Density-matrix conditions for a seven-site cluster with 15 bonds in the extended Hubbard model

The seven sites have one orbital each, and the 15 bonds are 1–2–…–7, 1–5, 1–6, 1–7, 2–6, 2–7, 3–5, 3–6, 3–7 and 5–7. The Hamiltonian is H = −t Σ hᵢⱼ + U Σ nᵢ↑nᵢ↓ + V Σ (nᵢ − 1)(nⱼ − 1), where hᵢⱼ = Σσ (c†ᵢσ cⱼσ + h.c.) hops along a bond. Here t = −1, U = 2 and V = 0.5 on the bonds, so energies are in units of |t|.

We bound E₀, the lowest energy of this finite lattice model with seven electrons and any spin, by minimizing ⟨H⟩ under conditions that every two-electron density matrix obeys. The dual solutions are verified in interval arithmetic.

Bounds are rounded outwards (lower ones down, upper ones up). Gaps, gains and their percentages come from the printed numbers.

The one-electron levels are −2, −1.753, −1, −0.759, 0, 1 and 4.511, so seven free electrons leave an open shell, with one in the orbital at −0.759. The best determinant found gives E₀ ≤ −7.4448 and a Lanczos vector of spin 1/2 over 1225 determinants gives E₀ ≤ −7.7004, a correlation energy of 0.2556.

Averaged over spin rotations and the four permutations of the sites that preserve H, the one- and two-electron density matrices have 245 distinct entries, which fix ⟨H⟩ and are tied by ⟨Σnᵢ⟩ = 7 and ⟨c†c(Σnᵢ − 7)⟩ = 0. Condition D asks for ⟨A†A⟩ ≥ 0 for every combination A of products cc, which gives blocks of 28 singlet and 21 triplet pairs. Alone, it lets all 21 electron pairs take the ground state of two electrons with the one-body terms divided by 6, after the products of charges are expanded. That energy is at least −1.0852 for a singlet and −1.0559 for a triplet, so E₀ ≥ 7.5 + 21×(−1.0852) = −15.2892. This puts 4.41 electrons in one orbital.

Q does the same for c†c†, and G for c†c less a constant, with 49 charge and 49 spin operators. T1 and T2 ask for ⟨A†A + AA†⟩ ≥ 0 with A made of ccc or of c†cc, in which three-electron terms cancel; T2 has 343 spin-½ and 147 spin-3/2 operators. Symmetry splits the blocks further.

conditions | largest block | seconds | E₀ ≥ | gap/correlation energy
DQ | 14 | 0.07 | −8.456 | 296%
DG | 21 | 0.1 | −7.964 | 103%
DQG | 21 | 0.2 | −7.8273 | 50%
DQG + T1 | 40 | 0.4 | −7.7728 | 28%
DQG + T2 terms within a bond | 37 | 0.3 | −7.8230 | 48%
DQG + T2 terms on any two sites | 55 | 0.4 | −7.8125 | 44%
DQG + T1 + T2 | 124 | 1.7 | −7.7352 | 14%
DQG at Sᶻ = ½, without the spin average | 41 | 0.9 | −7.7791 | 31%

The optima found violate the missing conditions by these lowest eigenvalues, for A with a unit vector of coefficients over distinct products of spin orbitals.

optimum | Q (singlet, triplet) | G (charge, spin) | T1 (spin ½, 3/2) | T2 (spin ½, 3/2)
D | −1.8, −1.8 | −5.7, −11 | −2.3, −2.3 | −11, −11
DQ | imposed | −0.61, −0.70 | −0.21, −0.21 | −0.78, −0.78
DG | −0.17, −0.0095 | imposed | −0.17, −0.013 | −0.19, −0.026
DQG | imposed | imposed | −0.021, −0.010 | −0.026, −0.019
DQG + T1 | imposed | imposed | imposed | −0.0055, −0.0067

A most violated T2 operator at the DQG optimum has 0.5%, 47.9% and 51.6% of its weight on one, two and three sites. Of the 0.0921 that T1 and T2 gain together, T1 alone brings 59% and T2 within bonds 5%. Taking one block out of DQG lowers its unrounded bound by 0.228 for G's charge block, 0.128 for Q's singlets, 0.121 for G's spin block, 0.024 for D's singlets, 0.008 for Q's triplets and 0.001 for D's triplets. Some of the uncertified optimal moments compare with the symmetry-averaged trial state's as follows.

moment | DQ | DQG | all five | trial state
⟨n₁⟩ | 0.937 | 0.968 | 0.979 | 0.995
⟨n₃⟩ | 0.941 | 0.955 | 0.960 | 0.963
⟨n₄⟩ | 0.971 | 0.969 | 0.975 | 0.985
⟨n₆⟩ | 1.136 | 1.093 | 1.073 | 1.049
⟨n₁↑n₁↓⟩ | 0.071 | 0.155 | 0.175 | 0.192
⟨n₃↑n₃↓⟩ | 0.097 | 0.166 | 0.185 | 0.191
⟨n₄↑n₄↓⟩ | 0.084 | 0.164 | 0.179 | 0.189
⟨n₆↑n₆↓⟩ | 0.188 | 0.190 | 0.192 | 0.182
⟨h₁₂⟩ | −0.252 | −0.025 | −0.011 | 0.043
⟨h₁₅⟩ | −0.656 | −1.039 | −1.051 | −1.080
⟨h₁₆⟩ | −0.568 | −0.781 | −0.812 | −0.852
⟨h₃₄⟩ | −0.813 | −1.177 | −1.192 | −1.208
⟨h₃₅⟩ | −0.215 | −0.167 | −0.166 | −0.156
⟨S₁·S₂⟩ | −0.011 | 0.007 | 0.004 | 0.010
⟨S₁·S₅⟩ | −0.109 | −0.150 | −0.146 | −0.150
⟨S₁·S₆⟩ | −0.098 | −0.094 | −0.097 | −0.103
⟨S₃·S₄⟩ | −0.175 | −0.186 | −0.184 | −0.183
natural occupation 3 | 1.444 | 1.793 | 1.857 | 1.954
natural occupation 4 | 1.364 | 1.151 | 1.086 | 1.000
natural occupation 5 | 0.414 | 0.074 | 0.077 | 0.056

As the electron number N varies, the first three rungs give these lower bounds.

N | best determinant | trial spin | E₀ ≤ | DQ | DG | DQG | last gap/correlation energy
3 | −3.2370 | 1/2 | −3.3942 | −3.527 | −3.4093 | −3.4017 | 4.8%
4 | −5.4946 | 0 | −5.7893 | −6.164 | −5.8022 | −5.7991 | 3.3%
5 | −6.950 | 1/2 | −7.211 | −7.789 | −7.285 | −7.277 | 25%
6 | −7.588 | 1 | −7.807 | −8.562 | −7.962 | −7.939 | 60%
7 | −7.4448 | 1/2 | −7.7004 | −8.456 | −7.964 | −7.8273 | 50%
8 | −6.793 | 0 | −7.044 | −7.554 | −7.178 | −7.105 | 24%
9 | −5.236 | 1/2 | −5.396 | −5.806 | −5.556 | −5.462 | 41%